The equation of state of the depleted Kondo model on the diamond chain with flux π

Spin-½ electrons move on an infinite one-dimensional lattice with sites A, B and C in each cell. Each site i of kind A also has a localized spin ½, labelled i′. Each cell's bonds, with the far end's cell offset in brackets, are A–B, A–C, B–A(1), with t = 1; C–A(1), with t = −1. Coordination numbers are 4 for A, and 2 for B and C.

  H = −Σ_bonds t T_ij + Σ_sites J_K S_i·S_i′,

with T_ij = Σ_σ (c†_iσ c_jσ + h.c.), n_i = n_i↑ + n_i↓ and S_i the spin at i. Here J_K = 4 on A; J_K = 0 on B and C. Let e(n) be the ground-state energy per site at n electrons per site. What do bounds on it prove about the chemical potential, the charge gap at n = 4/3 and phase separation?

Bounds are rounded outwards (lower ones down, upper ones up), the lines' intercepts down and trial values Φ up. Percentages come from the printed numbers.

Lower bounds come from Anderson's argument. In a symmetry-averaged state equivalent terms have equal means, so one cell of H − μ Σ n_i has the same mean as any cluster operator h with the same total coefficient for each type of term. That mean is at least the lowest level of h over all particle numbers. The equivalent sites are B ~ C. Symmetries may change signs of c, so within a type a hopping on a bond of opposite t counts with a minus sign. The coefficients are optimized on the sites A0 B0 C0, and then on A0 B0 C0 A1 B1, there with T_ij and S_i·S_j allowed on further pairs, in 0.4 s a point. Sites are named by position, so B1 is site B of cell 1. Upper bounds are from matrix-product states of bond dimension up to 16. The gap between the two is given relative to the energy that the upper bound gains over uncorrelated sites, filled at random so as to minimize just the on-site terms.

At n = 4/3, with sites numbered from 1 as listed, the coefficients on three sites, at μ = 0, round to
  h = −4(T_12 + T_13)/2 + 4 S_1·S_1′.
With 0, 1, 2, … electrons the lowest levels are about 0.00, −4.70, −6.040, −6.040, −6.040, −4.70, 0.00. The proved minimum gives e ≥ −6.0403/3 ≥ −2.0135.

The table's other lower bounds, including all those on 5 sites, come from separate certificates that are not shown. Unless stated otherwise, what follows uses the better lower bound in each row. Each certificate holds at every density, as a line of slope μ below e(n).
n | lower bound, 3 sites | lower bound, 5 sites | upper bound | uncorrelated sites | gap | the better bound's line
1/6 | −0.7837 | −0.6667 | −0.6666 | −0.5000 | 0.060% | −0.0001 − 4n
1/3 | −1.5672 | −1.3334 | −1.3333 | −1.0000 | 0.030% | −0.0001 − 4n
2/3 | −2.0135 | −1.6776 | −1.5382 | −1.0000 | 26% | −1.1416 − 0.804n
1 | −2.0135 | −1.7080 | −1.5382 | −1.0000 | 32% | −1.708
4/3 | −2.0135 | −1.6776 | −1.5382 | −1.0000 | 26% | −2.7496 + 0.804n
5/3 | −1.5672 | −1.3334 | −1.3333 | −1.0000 | 0.030% | −8.0001 + 4n
11/6 | −0.7837 | −0.6667 | −0.6666 | −0.5000 | 0.060% | −8.0001 + 4n
Exactly, e(0) = 0 and e(2) = 0.

Since e is convex, its slopes on either side of n lie between those of any chords to a lower and a higher density. The best chords give:
  n = 1/6: μ ≥ (−0.6667 − 0)/(1/6) ≥ −4.01 and μ ≤ (−1.3333 + 0.6667)/(1/6) ≤ −3.99
  n = 1/3: μ ≥ (−1.3334 − 0)/(1/3) ≥ −4.01 and μ ≤ (−1.5382 + 1.3334)/(1/3) ≤ −0.61
  n = 2/3: μ ≥ (−1.6776 + 1.3333)/(1/3) ≥ −1.04 and μ ≤ (−1.5382 + 1.6776)/(2/3) ≤ 0.21
  n = 1: μ ≥ (−1.7080 + 1.5382)/(1/3) ≥ −0.51 and μ ≤ (−1.5382 + 1.7080)/(1/3) ≤ 0.51
  n = 4/3: μ ≥ (−1.6776 + 1.5382)/(2/3) ≥ −0.21 and μ ≤ (−1.3333 + 1.6776)/(1/3) ≤ 1.04
  n = 5/3: μ ≥ (−1.3334 + 1.5382)/(1/3) ≥ 0.61 and μ ≤ (0 + 1.3334)/(1/3) ≤ 4.01
  n = 11/6: μ ≥ (−0.6667 + 1.3333)/(1/6) ≥ 3.99 and μ ≤ (0 + 0.6667)/(1/6) ≤ 4.01
The charge gap at n = 4/3, the jump of the slope, is at most 1.04 + 0.21 = 1.25. Chords cannot show that it is positive.

If two densities coexist, e is linear between them. That rules out these pairs, and any that enclose them:
  1/6 and 2/3: mixed with weights 2/3 and 1/3, they have energy at least −1.0037, but e(1/3) ≤ −1.3333;
  1/3 and 1: mixed with weights 1/2 and 1/2, they have energy at least −1.5207, but e(2/3) ≤ −1.5382;
  1 and 5/3: mixed with weights 1/2 and 1/2, they have energy at least −1.5207, but e(4/3) ≤ −1.5382;
  4/3 and 11/6: mixed with weights 1/3 and 2/3, they have energy at least −1.0037, but e(5/3) ≤ −1.3333.

At a given μ the density minimizes e − μn. A line a + sn and a trial value Φ of e − μn then require a + (s − μ)n ≤ Φ.
  At μ = −2.5 the state with n = 1/3 reaches −0.4999, so n ≥ (−0.4999 + 0.0001)/(−4 + 2.5) ≥ 0.33 and n ≤ (−0.4999 + 1.1416)/(−0.804 + 2.5) ≤ 0.38.
  At μ = −1 the state with n = 1/3 reaches −0.9999, so n ≥ (−0.9999 + 0.0001)/(−4 + 1) ≥ 0.33 and n ≤ (−0.9999 + 1.7080)/(0 + 1) ≤ 0.71.
  At μ = 1 the state with n = 5/3 reaches −2.9999, so n ≥ (−2.9999 + 1.7080)/(0 − 1) ≥ 1.29 and n ≤ (−2.9999 + 8.0001)/(4 − 1) ≤ 1.67.
  At μ = 2.5 the state with n = 5/3 reaches −5.4999, so n ≥ (−5.4999 + 2.7496)/(0.804 − 2.5) ≥ 1.62 and n ≤ (−5.4999 + 8.0001)/(4 − 2.5) ≤ 1.67.